A sum of squares for ten Majorana fermions with seven couplings

The γᵢ are Hermitian, with γᵢγⱼ + γⱼγᵢ = 2δᵢⱼ, and act on 32 states, of both fermion parities. A string is a Hermitian product such as iγ₁γ₂, and squares to 1. Enclose the lowest eigenvalue E₀ of
  (a) H = γ₁γ₂γ₃γ₇ + γ₁γ₃γ₈γ₁₀ + γ₁γ₄γ₅γ₈ + γ₁γ₆γ₇γ₉ + γ₂γ₄γ₅γ₈ − γ₃γ₅γ₇γ₉ + γ₄γ₆γ₉γ₁₀
  (b) H = γ₁γ₂γ₃γ₇ + 2γ₁γ₃γ₈γ₁₀ + γ₁γ₄γ₅γ₈ − γ₁γ₆γ₇γ₉ + γ₂γ₄γ₅γ₈ − γ₃γ₅γ₇γ₉ + 2γ₄γ₆γ₉γ₁₀

Bounds are rounded outwards (lower ones down, upper ones up). Unless stated otherwise, percentages come from the rounded numbers as printed.

(a) Giving each term its own lowest eigenvalue, E₀ ≥ −7. The aim is to write the energy as a constant plus squares A†A, whose means cannot be negative. Take
  A₁ = 2 − 5γ₂γ₇γ₈γ₁₀ − 2γ₂γ₃γ₄γ₅γ₇γ₈ − 3γ₁γ₃γ₄γ₆γ₈γ₉ + 3γ₁γ₅γ₇γ₈γ₉γ₁₀
    A₁†A₁ = 51 − 20γ₂γ₇γ₈γ₁₀ − 20γ₃γ₄γ₅γ₁₀ − 30γ₁γ₂γ₃γ₄γ₆γ₇γ₉γ₁₀ + 30γ₁γ₂γ₅γ₉
  A₂ = 4γ₃γ₅γ₇γ₉ − 3γ₁γ₃γ₅γ₆ + γ₁γ₃γ₄γ₇γ₈γ₉ + γ₁γ₅γ₇γ₈γ₉γ₁₀
    A₂†A₂ = 27 + 24γ₁γ₆γ₇γ₉ + 8γ₁γ₄γ₅γ₈ + 8γ₁γ₃γ₈γ₁₀ + 2γ₃γ₄γ₅γ₁₀
  A₃ = 3 + 8γ₂γ₄γ₅γ₈ − 2γ₁γ₂ − 3γ₁γ₃γ₄γ₅γ₇γ₈ + 3γ₂γ₃γ₄γ₇γ₈γ₉ − 2γ₁γ₂γ₃γ₄γ₅γ₁₀ − 3γ₂γ₅γ₆γ₈γ₉γ₁₀
    A₃†A₃ = 108 + 48γ₂γ₄γ₅γ₈ + 32γ₁γ₄γ₅γ₈ + 48γ₁γ₂γ₃γ₇ − 48γ₃γ₅γ₇γ₉ + 32γ₁γ₃γ₈γ₁₀ + 48γ₄γ₆γ₉γ₁₀ + 8γ₃γ₄γ₅γ₁₀ − 18γ₁γ₂γ₅γ₉ + 12γ₂γ₇γ₈γ₁₀ + 18γ₁γ₂γ₃γ₄γ₆γ₇γ₉γ₁₀
Let W = 3A₁†A₁ + 10A₂†A₂ + 5A₃†A₃, and compare it with the energy term by term:
operator | coefficient in W | in 240H
γ₁γ₂γ₃γ₇ | 5·48 = 240 | 240
γ₁γ₃γ₈γ₁₀ | 10·8 + 5·32 = 240 | 240
γ₁γ₄γ₅γ₈ | 10·8 + 5·32 = 240 | 240
γ₁γ₆γ₇γ₉ | 10·24 = 240 | 240
γ₂γ₄γ₅γ₈ | 5·48 = 240 | 240
γ₃γ₅γ₇γ₉ | 5·(−48) = −240 | −240
γ₄γ₆γ₉γ₁₀ | 5·48 = 240 | 240
γ₂γ₇γ₈γ₁₀ | 3·(−20) + 5·12 = 0 | 0
γ₃γ₄γ₅γ₁₀ | 3·(−20) + 10·2 + 5·8 = 0 | 0
γ₁γ₂γ₃γ₄γ₆γ₇γ₉γ₁₀ | 3·(−30) + 5·18 = 0 | 0
γ₁γ₂γ₅γ₉ | 3·30 + 5·(−18) = 0 | 0
1 | 3·51 + 10·27 + 5·108 = 963 | 0
So 240H = W − 963. As ⟨W⟩ ≥ 0, E₀ ≥ −4.0125.

For an upper bound, start from the uniform mixture with γ₁γ₂γ₃γ₇ = γ₁γ₆γ₇γ₉ = γ₄γ₆γ₉γ₁₀ = −1. With c = cos θ and s = sin θ, U = exp(iθG/2) has U†PU = cP + i·sPG if P anticommutes with G. Apply U in turn for
  G = iγ₃γ₄γ₅γ₆γ₇γ₁₀, c₁ = 21/29, s₁ = −20/29
  G = iγ₃γ₆γ₇γ₈γ₉γ₁₀, c₂ = 12/13, s₂ = −5/13
  G = iγ₁γ₃γ₄γ₅γ₇γ₈, c₃ = 12/13, s₃ = 5/13
  G = iγ₂γ₃γ₄γ₅γ₇γ₈, c₄ = 24/25, s₄ = −7/25
Only products of the fixed strings have nonzero means in the starting state, so ⟨γ₁γ₂γ₃γ₇⟩ = −c₃c₄ = −288/325, ⟨γ₁γ₃γ₈γ₁₀⟩ = s₂c₃ = −60/169, ⟨γ₁γ₄γ₅γ₈⟩ = c₃s₄ = −84/325, ⟨γ₁γ₆γ₇γ₉⟩ = −c₂c₄ = −288/325, ⟨γ₂γ₄γ₅γ₈⟩ = −s₃ = −5/13, ⟨γ₃γ₅γ₇γ₉⟩ = −s₁c₂c₃c₄ = 13824/24505, ⟨γ₄γ₆γ₉γ₁₀⟩ = −c₁c₂c₃c₄ = −72576/122525. This gives ⟨H⟩ = −288/325 − 60/169 − 84/325 − 288/325 − 5/13 − 13824/24505 − 72576/122525 ≤ −3.9268.

Hence −4.0125 ≤ E₀ ≤ −3.9268, a gap of 2.2% of the trial energy's depth below the spectrum's mean (at 0). Numerically (uncertified) E₀ ≈ −3.9768, so the upper bound has 58% of the slack. Of the unrounded lower bound's slack in the ground state, in shares rounded to add up, the squares in turn hold 10%, 63%, 27%.

(b) Term by term, E₀ ≥ −9. Take
  A₁ = 1 + 4γ₁γ₄γ₅γ₈ + γ₁γ₂ + γ₂γ₇γ₈γ₁₀ + 3γ₂γ₃γ₄γ₅γ₇γ₈
    A₁†A₁ = 28 + 8γ₁γ₄γ₅γ₈ + 2γ₂γ₇γ₈γ₁₀ + 8γ₂γ₄γ₅γ₈ + 24γ₁γ₂γ₃γ₇ − 2γ₁γ₇γ₈γ₁₀ − 6γ₃γ₄γ₅γ₁₀
  A₂ = 2 + 8γ₁γ₄γ₅γ₈ + 2γ₁γ₂ + 3γ₃γ₄γ₅γ₁₀ − γ₂γ₇γ₈γ₁₀ + 3γ₁γ₃γ₄γ₇γ₈γ₉ − 6γ₁γ₅γ₆γ₈γ₉γ₁₀
    A₂†A₂ = 127 + 32γ₁γ₄γ₅γ₈ + 12γ₃γ₄γ₅γ₁₀ − 4γ₂γ₇γ₈γ₁₀ + 32γ₂γ₄γ₅γ₈ + 48γ₁γ₃γ₈γ₁₀ − 48γ₃γ₅γ₇γ₉ + 96γ₄γ₆γ₉γ₁₀ + 4γ₁γ₇γ₈γ₁₀
  A₃ = 2 + 3γ₁γ₃γ₈γ₁₀ − 2γ₃γ₆γ₇γ₈γ₉γ₁₀
    A₃†A₃ = 17 + 12γ₁γ₃γ₈γ₁₀ − 12γ₁γ₆γ₇γ₉
Let W = 2A₁†A₁ + A₂†A₂ + 4A₃†A₃:
operator | in W | in 48H
γ₁γ₂γ₃γ₇ | 2·24 = 48 | 48
γ₁γ₃γ₈γ₁₀ | 48 + 4·12 = 96 | 96
γ₁γ₄γ₅γ₈ | 2·8 + 32 = 48 | 48
γ₁γ₆γ₇γ₉ | 4·(−12) = −48 | −48
γ₂γ₄γ₅γ₈ | 2·8 + 32 = 48 | 48
γ₃γ₅γ₇γ₉ | −48 | −48
γ₄γ₆γ₉γ₁₀ | 96 | 96
γ₂γ₇γ₈γ₁₀ | 2·2 − 4 = 0 | 0
γ₁γ₇γ₈γ₁₀ | 2·(−2) + 4 = 0 | 0
γ₃γ₄γ₅γ₁₀ | 2·(−6) + 12 = 0 | 0
1 | 2·28 + 127 + 4·17 = 251 | 0
So 48H = W − 251. Thus E₀ ≥ −251/48 ≥ −5.2292.

For an upper bound, start from the uniform mixture with γ₁γ₂γ₃γ₇ = γ₄γ₆γ₉γ₁₀ = −1, γ₁γ₆γ₇γ₉ = 1. Apply U in turn for
  G = iγ₃γ₆γ₇γ₈γ₉γ₁₀, c₁ = 4/5, s₁ = 3/5
  G = iγ₃γ₄γ₅γ₆γ₇γ₁₀, c₂ = 15/17, s₂ = −8/17
  G = iγ₂γ₃γ₄γ₅γ₇γ₈, c₃ = 24/25, s₃ = −7/25
  G = iγ₁γ₃γ₄γ₅γ₇γ₈, c₄ = 24/25, s₄ = 7/25
Then ⟨γ₁γ₂γ₃γ₇⟩ = −c₃c₄ = −576/625, ⟨γ₁γ₃γ₈γ₁₀⟩ = −s₁c₄ = −72/125, ⟨γ₁γ₄γ₅γ₈⟩ = s₃ = −7/25, ⟨γ₁γ₆γ₇γ₉⟩ = c₁c₃ = 96/125, ⟨γ₂γ₄γ₅γ₈⟩ = −c₃s₄ = −168/625, ⟨γ₃γ₅γ₇γ₉⟩ = −c₁s₂c₃c₄ = 18432/53125, ⟨γ₄γ₆γ₉γ₁₀⟩ = −c₁c₂c₃c₄ = −6912/10625. This gives ⟨H⟩ = −576/625 + 2·(−72/125) − 7/25 − 96/125 − 168/625 − 18432/53125 + 2·(−6912/10625) ≤ −5.0384.

Hence −5.2292 ≤ E₀ ≤ −5.0384, a gap of 3.8% of the trial energy's depth below the spectrum's mean (at 0). Numerically E₀ ≈ −5.1332, so the lower bound has 50% of the slack. The squares hold 41%, 17%, 42%.